Heat-bath dynamics of a binary source with two bits of memory

A doubly infinite stationary sequence of bits continues with a 1 after 00, 01, 10 and 11 with probabilities 2/3, 2/3, 1/2 and 1/3. At rate 1 each site is redrawn given all the others. Bound the generator's gap Δ in equilibrium.

All bounds are rounded outwards (lower ones down, upper ones up), and net rates are rounded down. The percentage width comes from the printed bounds, as does the percentage after “at least”, which is rounded down.

Minus the generator is H = Σhᵢ, with projectors hᵢ = 1 − (conditional average over site i). In each context, with a dot for that site, the odds of 0:1 are
1:3 in 00·00
2:3 in 00·01 10·00
1:4 in 00·10 01·00
1:1 in 00·11 11·00
1:2 in 01·01 10·10
3:8 in 01·10
3:2 in 01·11 11·10
4:3 in 10·01
2:1 in 10·11 11·01
6:1 in 11·11

Path coupling gives Δ ≥ κ if a one-site difference between two copies always heals faster, by κ, than it spreads. It spreads to a neighbour at the difference of that neighbour's two flip rates. The worst contexts, one for each net rate:
context | healing rate | spreading rates at offsets −2,−1,1,2 | net
0011·1110 | 1 | 3/10, 4/15, 4/21, 18/55 | −13/154
0111·1101 | 1 | 18/55, 4/21, 4/15, 1/3 | −0.118
0011·1100 | 1 | 3/10, 4/15, 4/15, 3/10 | −2/15
0011·1101 | 1 | 3/10, 4/15, 4/15, 1/3 | −1/6
1011·1101 | 1 | 1/3, 4/15, 4/15, 1/3 | −1/5
So it fails.

H² is H plus anticommutators, and only nearby ones can be negative. They obey {hᵢ,hⱼ} ≥ −c(hᵢ + hⱼ), with c the largest canonical correlation below 1 between the two sites, given the rest. The leading cases at each distance, one for each nonzero value:
context | joint weights | c²
00··10 | [[2,8], [3,8]] | 8²/(10·11·5·16) = 2/275
00··11 | [[2,2], [3,2]] | 2²/(4·5·5·4) = 1/100
01··01 | [[4,3], [16,8]] | 16²/(7·24·20·11) = 8/1155
01··10 | [[3,6], [6,4]] | 24²/(9·10·9·10) = 16/225
01··11 | [[6,3], [12,2]] | 24²/(9·14·18·5) = 16/315
10··11 | [[4,4], [3,2]] | 4²/(8·5·7·6) = 1/105
11··11 | [[12,6], [6,1]] | 24²/(18·7·18·7) = 16/441
00·1·00 | [[1,4], [4,4]] | 12²/(5·8·5·8) = 9/100
00·1·01 | [[1,2], [4,2]] | 6²/(3·6·5·4) = 1/10
00·1·10 | [[3,8], [12,8]] | 72²/(11·20·15·16) = 27/275
01·1·01 | [[3,6], [8,4]] | 36²/(9·12·11·10) = 6/55
01·1·10 | [[9,24], [24,16]] | 432²/(33·40·33·40) = 0.107
10·1·01 | [[1,2], [2,1]] | 3²/(3·3·3·3) = 1/9
10·1·11 | [[3,2], [6,1]] | 9²/(5·7·9·3) = 3/35
So c ≤ 4/15 and 1/3 at distances 1 and 2: H² ≥ (1 − 2Σc)H has coefficient −1/5 and fails.

The transfer matrix on 00, 01, 10, 11 is [[2,4,0,0], [0,0,2,4], [3,3,0,0], [0,0,4,2]]/6. From (x − 1)(18x³ + 6x² + 5x + 1) = 0 its top eigenvalue is 1, with left vector (3, 4, 4, 4) and right (1, 1, 1, 1). So P(000) = 1/15, P(001) = 2/15, P(010) = 4/45, P(011) = 8/45, P(100) = 2/15, P(101) = 2/15, P(110) = 8/45, P(111) = 4/45.

Upper bounds. A test function Σₓe^(ikx)uₓ gives Δ ≤ f/S, its Dirichlet form over its variance, per site. Below, [w] is 1 where the string w occurs and 0 elsewhere. For u = [0] at k = π/2, f sums probability × rate × |change|² over one direction of each move that contributes: 00(1→0)00 1/45 × 1/4 × 1; 00(1→0)01 1/45 × 2/5 × 1; 00(1→0)10 8/135 × 1/5 × 1; 00(1→0)11 4/135 × 1/2 × 1; 10(1→0)00 1/45 × 2/5 × 1; 10(1→0)01 1/45 × 4/7 × 1; 10(1→0)10 8/135 × 1/3 × 1; 10(1→0)11 4/135 × 2/3 × 1; 01(1→0)00 8/135 × 1/5 × 1; 01(1→0)01 8/135 × 1/3 × 1; 01(1→0)10 16/405 × 3/11 × 1; 01(1→0)11 8/405 × 3/5 × 1; 11(1→0)00 4/135 × 1/2 × 1; 11(1→0)01 4/135 × 2/3 × 1; 11(1→0)10 8/405 × 3/5 × 1; 11(1→0)11 4/405 × 6/7 × 1. S is the Fourier sum of the covariances at all distances, and both come from unrounded values. The best few distinct bounds from each length of string, with k the best multiple of π/2 or π/3 for each u:
u | mean | covariance at distance 0, 1, … | k | S | f | Δ ≤
[0] | 7/15 | 56/225, −4/225, −14/225 | π/2 | 596/1455 | 0.211 | 0.516
[01] | 4/15 | 44/225, −16/225, −2/75 | π/2 | 76/291 | 0.2113 | 0.810
[11] | 4/15 | 44/225, 4/225, −28/675 | π/2 | 448/1455 | 0.218 | 0.709
[011] | 8/45 | 296/2025, −64/2025, −64/2025 | π/2 | 200/873 | 0.199 | 0.869
[101] | 2/15 | 26/225, −4/225, 1/225 | 2π/3 | 442/2745 | 0.1524 | 0.947
[0110] | 16/135 | 0.104, −256/18225, −256/18225, 224/18225 | 2π/3 | 0.155 | 136/945 | 0.929
Optimizing u on 3, 4, 5, 7, 9 sites (4, 8, 16, 64, 256 parameters, 0.8 s) gives Δ ≤ 0.4920, 0.4917, 0.4916, 0.4916, 0.4916 at k = 13π/24.

Lower bounds. Let εₘ be the least nonzero level of m consecutive terms with the worst fixed boundary. Terms more than 2 apart commute, so their products are ≥ 0, and ‖h‖ ≤ 1. Squaring the block and adding its translates, as Knabe did, then gives Δ ≥ (mεₘ − 2²)/(m − 2). Gosset and Mozgunov's weights j(m + 1 − j) on the terms give (225/196)(ε₈ − 8/15) at m = 8. A semidefinite program also finds a γ for which H² − γH splits into positive m-term pieces and positive distant products, so Δ ≥ γ.
m | largest matrix | εₘ ≥ | that boundary | Knabe | Gosset–Mozgunov | unknowns in the program | γ | seconds
3 | 8 | 73/105 | 10…01 | none | none | 96 | 0.481 | 0.08
4 | 16 | 0.6272 | 11…11 | none | none | 448 | 0.4876 | 0.2
5 | 32 | 0.5942 | 10…01 | none | none | 1920 | 0.4904 | 2
6 | 64 | 0.5769 | 10…11 | none | none | – | not run | 0.04
7 | 128 | 0.5653 | 10…01 | none | none | – | not run | 0.1
8 | 256 | 0.5512 | 10…11 | 0.0682 | 0.0205 | – | not run | 0.7

So 0.4904 ≤ Δ ≤ 0.4916, a width of 0.24% of the upper bound. The level ε₈ exceeds Δ by at least 12%.